Temple and Schur bounds for Fe₄ as a triangle with a dangling site

All 4 sites are Fe³⁺ (s = 5/2). H = Σ J Sᵢ·Sⱼ over 4 bonds (model values, cm⁻¹):
J = 25 on 2–3
J = 20 on 1–2, 1–3, 3–4
Bound E(S), the lowest energy of total spin S, and find the ground state's spin.

Bounds are rounded outwards (lower ones down, upper ones up), and the squared elements w and the terms of Schur's sum are rounded up. Errors and differences come from the printed numbers.

With S(…) summing spins, H is H₀ = 20 S₁·S₂ + 20 S(1,2,4)·S₃ plus V = 5 S₂·S₃. If S(1,2) and S(1,2,4) have spins a and b, H₀ has Kambe's levels ε = 10 a(a+1) − 10 b(b+1) + 10 S(S+1) − 262.5. Also 5 S₂·S₃ ≥ −5×(5/2)×(5/2 + 1) = −43.75.

By Weyl, a sector's nth level is at least its nth ε − 43.75; ρ is this bound for n = 2. Its first Kambe state has ⟨H⟩ = η ≥ E, where each bond of V adds J × projection factors × the dot product of the groups it joins. V's squared elements w to other states follow from 6j symbols, and only nonzero ones are listed. Temple gives E ≥ η − Σw/(ρ − η) if η < ρ. The Schur complement gives E ≥ L if L < ρ and Σ w/(ε − 43.75 − L) ≤ η − L.

S = 2, 21 multiplets: (a, b) = (2, 9/2) at ε = −390, (1, 7/2) at −340, (3, 9/2) at −330, (2, 7/2) at −300, …
  η = −390 + 5×(2/9)×(−55/4) = −7295/18, between −405.278 and −405.277, and ρ = −383.75.
  To (1, 7/2) at −340: w = 5²×40/9 < 111.2
  To (3, 9/2) at −330: w = 5²×1375/336 < 102.4
  To (2, 7/2) at −300: w = 5²×125/324 < 9.646
  To (3, 7/2) at −240: w = 5²×5/84 < 1.489
  Temple: E ≥ −405.278 − 224.735/21.527 ≥ −415.72.
  Schur: L = −412.04 works, as 111.2/28.29 + 102.4/38.29 + 9.646/68.29 + 1.489/128.29 ≤ 3.931 + 2.675 + 0.142 + 0.012 = 6.76 ≤ 6.762.

S = 3, 24 multiplets: (a, b) = (3, 11/2) at ε = −380, (2, 9/2) at −330, (4, 11/2) at −300, (1, 7/2) at −280, …
  η = −380 + 5×(3/11)×(−65/4) = −17695/44, between −402.16 and −402.159, and ρ = −373.75.
  To (2, 9/2) at −330: w = 5²×729/154 < 118.4
  To (4, 11/2) at −300: w = 5²×8125/4356 < 46.64
  To (3, 9/2) at −270: w = 5²×135/242 < 13.95
  To (4, 9/2) at −190: w = 5²×50/2541 < 0.492
  Temple: E ≥ −402.16 − 179.482/28.409 ≥ −408.48.
  Schur: L = −406.66 works, as 118.4/32.91 + 46.64/62.91 + 13.95/92.91 + 0.492/172.91 ≤ 3.598 + 0.742 + 0.151 + 0.003 = 4.494 ≤ 4.5.

S = 1, 15 multiplets: (a, b) = (1, 7/2) at ε = −380, (2, 7/2) at −340, (0, 5/2) at −330, (1, 5/2) at −310, …
  η = −380 + 5×(1/7)×(−45/4) = −10865/28, between −388.036 and −388.035, and ρ = −383.75.
  To (2, 7/2) at −340: w = 5²×450/49 < 229.6
  To (0, 5/2) at −330: w = 5²×25/9 < 69.45
  To (1, 5/2) at −310: w = 5²×25/147 < 4.252
  To (2, 5/2) at −270: w = 5²×80/441 < 4.536
  Temple: E ≥ −388.036 − 307.838/4.285 ≥ −459.88, worse than Weyl's −423.75.
  Schur: L = −402.7 works, as 229.6/18.95 + 69.45/28.95 + 4.252/48.95 + 4.536/88.95 ≤ 12.117 + 2.399 + 0.087 + 0.051 = 14.654 ≤ 14.664.

Diagonalization certifies −408.8803 ≤ E(2) ≤ −408.8802. Errors from that upper end, relative to η − E ≈ −405.277 + 408.8802 = 3.6032, with Schur and Ritz keeping the lowest Kambe states exactly:
  Weyl: ≥ −433.75 (690%)
  Temple: ≥ −415.72 (190%)
  1 state: ≥ −412.04 (88%), ≤ −405.277 (100%)
  2 states: ≥ −409.96 (30%), ≤ −407.11 (49%)
  3 states: ≥ −408.925 (1.2%), ≤ −408.788 (2.6%)
  5 states: ≥ −408.8903 (0.28%), ≤ −408.836 (1.2%)
  9 states: ≥ −408.8806 (0.011%), ≤ −408.8792 (0.028%)
Second-order perturbation theory, −405.277 − 111.2/50 − 102.4/60 − 9.646/90 − 1.489/150 ≈ −409.32, is too low by 12% of η − E.

For other spins Weyl gives E(0) ≥ −393.75 from (0, 5/2), E(4) ≥ −393.75 from (4, 13/2), E(5) ≥ −343.75 from (5, 15/2), and no less for the rest. So S = 2 is lowest, by between −406.66 + 408.8802 = 2.2202 and −402.159 + 408.8803 = 6.7213 cm⁻¹.